Effective mass along ∇y from the ground state's density, in a rectangular lattice with plane group p2mg

In the infinite continuum, H = −∇² + (∇²√ρ)/√ρ has ground state √ρ, where

ρ = 1 + 0.4 C₁ + 0.6 C₂
C₁ = cos y
C₂ = sin x sin y

The coordinates are the phases of the reciprocal basis vectors, in which ∇² = ∂x² + 1.5∂y². For small k along ∇y the lowest band is φ|k|². Bound φ = m/m*, which is also a mean-field condensate's superfluid fraction at this density.

Bounds are rounded outwards (lower ones down, upper ones up). Percentages come from the printed numbers.

For periodic u, the state √ρ exp(iκ(y + u)) has energy κ²J, where J = ⟨ρ|∇(y + u)|²⟩ is a mean over the cell. The best u is exact to order κ², so φ = min J/1.5. Subdividing the cell proves 0.27 ≤ ρ ≤ 1.73, so φ ≥ 0.27. By Cauchy–Schwarz, any conserved current also gives a lower bound. A uniform one gives φ ≥ 1/⟨1/ρ⟩ ≥ 0.80, and straight streamlines (Leggett) the mean of each line's harmonic mean, φ ≥ 0.80. At fixed y, ρ averages to 1 + 0.4 cos y, so the best u(y) gives the harmonic mean of that, φ ≤ 0.92.

Any u has a residual r = ∇·ρ∇(y + u), and correcting it would lower J by exactly ⟨r (−∇·ρ∇)⁻¹ r⟩. Replacing ρ there by its extremes puts the minimum between J − R/0.27 and J − R/1.73, where R = ⟨r (−∇²)⁻¹ r⟩. These six waves are needed, with −∇²f = tf:

wave | t | mean square
f₁ = sin y | 1.5 | 1/2
f₂ = sin x cos y | 2.5 | 1/4
f₃ = sin x | 1 | 1/2
f₄ = sin 2y | 6 | 1/2
f₅ = sin x cos 2y | 7 | 1/4
f₆ = cos 2x sin 2y | 10 | 1/4

∇y·∇C₁ = −1.5 f₁ and ∇y·∇C₂ = 1.5 f₂. So u = 0 has r = −0.6 f₁ + 0.9 f₂ and R = 0.6²×(1/2)/1.5 + 0.9²×(1/4)/2.5 ≈ 0.2010, giving 0.50 ≤ φ ≤ 0.93, which gains nothing from below. Next vary u in f₁ and f₂.

−∇·(C₁∇f₁) = (3/2) f₄
−∇·(C₂∇f₁) = −(3/2) f₅
−∇·(C₁∇f₂) = (1/2) f₃ + 2 f₅
−∇·(C₂∇f₂) = (3/4) f₄ − (5/4) f₆

With coefficients c₁ and c₂, J = 1.5 + 0.6 c₁ − 0.45 c₂ + 0.75 c₁² + 0.625 c₂². Near its minimum, u = −0.4 f₁ + 0.36 f₂ has J ≈ 1.2990 and
r = −0.072 f₃ + 0.078 f₄ − 0.648 f₅ + 0.27 f₆.
Then R ≈ 0.01992 (75% from f₅, 13% from f₃, 9.1% from f₆ and the rest from f₄), so 0.816 ≤ φ ≤ 0.859. The best u has the symmetry of ∇y·∇ρ, and all such waves up to a cutoff give:

symmetrized waves in u | J/1.5 ≤ | φ ≥ | φ ≤ | width/(1 − φ) | time
3 with t ≤ 2.5 | 0.865 | 0.819 | 0.858 | 26% | 1 ms
7 with t ≤ 9 | 0.8528 | 0.8427 | 0.8512 | 5.6% | 0.8 ms
16 with t ≤ 22.5 | 0.84959 | 0.84888 | 0.84948 | 0.40% | 5 ms
36 with t ≤ 50.5 | 0.849336 | 0.849315 | 0.849333 | 0.012% | 1 ms
81 with t ≤ 121 | 0.84932835 | 0.84932826 | 0.84932834 | 5.3×10⁻⁵% | 1 ms

So 1.17740095 ≤ m*/m ≤ 1.17740107. Second order in ρ − 1 gives 1 − 0.2010/1.5, which is provably too high, by about 11% of 1 − φ. Along ∇x, φ lies in [0.960, 0.961], so that direction is lighter.

Changing the modulation gives:

ρ | second order | certified φ
1 + 0.2 C₁ + 0.3 C₂ | 0.967 | [0.965, 0.966]
1 + 0.6 C₂ | 0.946 | [0.942, 0.943]
1 + 0.4 C₁ | 0.920 | [0.916, 0.917]